Kambe's coupling scheme for a Heisenberg magnet on two tetrahedra that share an edge

Site i has spin sᵢ and spin vector Sᵢ (ħ = 1). Find the lowest eigenvalue E₀, and the fields h at which the magnetization jumps when −hΣᵢ Sᵢᶻ is added, for
  (a) H = 4S₁·S₂ + S₁·S₅ + S₁·S₆ + S₂·S₅ + S₂·S₆ + 4S₃·S₄ + S₃·S₅ + S₃·S₆ + S₄·S₅ + S₄·S₆ + 3S₅·S₆, with spin 1 on sites 1, 2, 3 and 4; 3/2 on sites 5 and 6
  (b) H = 4S₁·S₂ + S₁·S₅ + S₁·S₆ + S₂·S₅ + S₂·S₆ + 6S₃·S₄ + S₃·S₅ + S₃·S₆ + S₄·S₅ + S₄·S₆ + S₅·S₆, with all spins 1/2
  (c) H = 2S₁·S₂ + 2S₁·S₅ + 2S₁·S₆ + 2S₂·S₅ + 2S₂·S₆ + S₃·S₄ + 2S₃·S₅ + 2S₃·S₆ + 2S₄·S₅ + 2S₄·S₆ + 2S₅·S₆, with all spins 1
  (d) H = 3S₁·S₂ + S₁·S₅ + S₁·S₆ + S₂·S₅ + S₂·S₆ + 2S₃·S₄ + S₃·S₅ + S₃·S₆ + S₄·S₅ + S₄·S₆ − S₅·S₆, with all spins 1/2

(a) Let A = S₁ + S₂, B = S₃ + S₄, C = A + B, D = S₅ + S₆, S = C + D. Then
  H = 4S₁·S₂ + 4S₃·S₄ + 3S₅·S₆ + C·D = 2A² + 2B² − (1/2)C² + D² + (1/2)S² − 109/4.
These squares commute, a group of spin p has the square p(p + 1), and only the triangle rule ties their spins. For each spin of each group, keep the least sum of the terms within it, with the spins of its two parts that reach it:
  For A, spin 0 gives 0; 1 gives 4; 2 gives 12
  For B, spin 0 gives 0; 1 gives 4; 2 gives 12
  For C, spin 0 from (0, 0) gives 0; 1 from (0, 1) gives 4 − 1 = 3; 2 from (1, 1) gives 4 + 4 − 3 = 5; 3 from (1, 2) gives 4 + 12 − 6 = 10; 4 from (2, 2) gives 12 + 12 − 10 = 14
  For D, spin 0 gives 0; 1 gives 2; 2 gives 6; 3 gives 12
  For S, spin 0 from (0, 0) gives 0; 1 from (0, 1) gives 2 + 1 = 3; 2 from (1, 1) gives 3 + 2 + 3 = 8; 3 from (2, 1) gives 5 + 2 + 6 = 13; 4 from (2, 2) gives 5 + 6 + 10 = 21; 5 from (3, 2) gives 10 + 6 + 15 = 31; 6 from (4, 2) gives 14 + 6 + 21 = 41; 7 from (4, 3) gives 14 + 12 + 28 = 54

So E₀ = −109/4, at total spin 0. Minimizing each square separately would give −149/4, 37% too low. The slopes of the lower convex hull of the last line are the fields: the magnetization jumps to 1 at h = 3, to 3 at h = 5, to 4 at h = 8, to 6 at h = 10 and to 7 at h = 13.

(b) With the same groups,
  H = 4S₁·S₂ + 6S₃·S₄ + S₅·S₆ + C·D = 2A² + 3B² − (1/2)C² + (1/2)S² − 33/4.
The least partial sums are
  For A, spin 0 gives 0; 1 gives 4
  For B, spin 0 gives 0; 1 gives 6
  For C, spin 0 from (0, 0) gives 0; 1 from (1, 0) gives 4 − 1 = 3; 2 from (1, 1) gives 4 + 6 − 3 = 7
  For D, spin 0 gives 0; 1 gives 0
  For S, spin 0 from (0, 0) gives 0; 1 from (0, 1) gives 1; 2 from (1, 1) gives 3 + 3 = 6; 3 from (2, 1) gives 7 + 6 = 13

So E₀ = −33/4, at total spin 0. Minimizing each square separately would give −45/4, 36% too low. The magnetization jumps to 1 at h = 1, to 2 at h = 5 and to 3 at h = 7.

(c) With the same groups,
  H = 2S₁·S₂ + S₃·S₄ + 2S₅·S₆ + 2C·D = A² + (1/2)B² − C² + S² − 10.
The least partial sums are
  For A, spin 0 gives 0; 1 gives 2; 2 gives 6
  For B, spin 0 gives 0; 1 gives 1; 2 gives 3
  For C, spin 0 from (0, 0) gives 0; 1 from (0, 1) gives 1 − 2 = −1; 2 from (0, 2) gives 3 − 6 = −3; 3 from (1, 2) gives 2 + 3 − 12 = −7; 4 from (2, 2) gives 6 + 3 − 20 = −11
  For D, spin 0 gives 0; 1 gives 0; 2 gives 0
  For S, spin 0 from (2, 2) gives −3; 1 from (3, 2) gives −7 + 2 = −5; 2 from (4, 2) gives −11 + 6 = −5; 3 from (4, 1) gives −11 + 12 = 1; 4 from (4, 0) gives −11 + 20 = 9; 5 from (4, 1) gives −11 + 30 = 19; 6 from (4, 2) gives −11 + 42 = 31

So E₀ = −5 − 10 = −15, at total spin 1 or 2. Minimizing each square separately would give −30, 100% too low. The magnetization jumps to 3 at h = 6, to 4 at h = 8, to 5 at h = 10 and to 6 at h = 12.

(d) With the same groups,
  H = 3S₁·S₂ + 2S₃·S₄ − S₅·S₆ + C·D = (3/2)A² + B² − (1/2)C² − D² + (1/2)S² − 3.
The least partial sums are
  For A, spin 0 gives 0; 1 gives 3
  For B, spin 0 gives 0; 1 gives 2
  For C, spin 0 from (0, 0) gives 0; 1 from (0, 1) gives 2 − 1 = 1; 2 from (1, 1) gives 3 + 2 − 3 = 2
  For D, spin 0 gives 0; 1 gives −2
  For S, spin 0 from (1, 1) gives 1 − 2 = −1; 1 from (0, 1) gives −2 + 1 = −1; 2 from (1, 1) gives 1 − 2 + 3 = 2; 3 from (2, 1) gives 2 − 2 + 6 = 6

So E₀ = −1 − 3 = −4, at total spin 0 or 1. Minimizing each square separately would give −8, 100% too low. The magnetization jumps to 2 at h = 3 and to 3 at h = 4.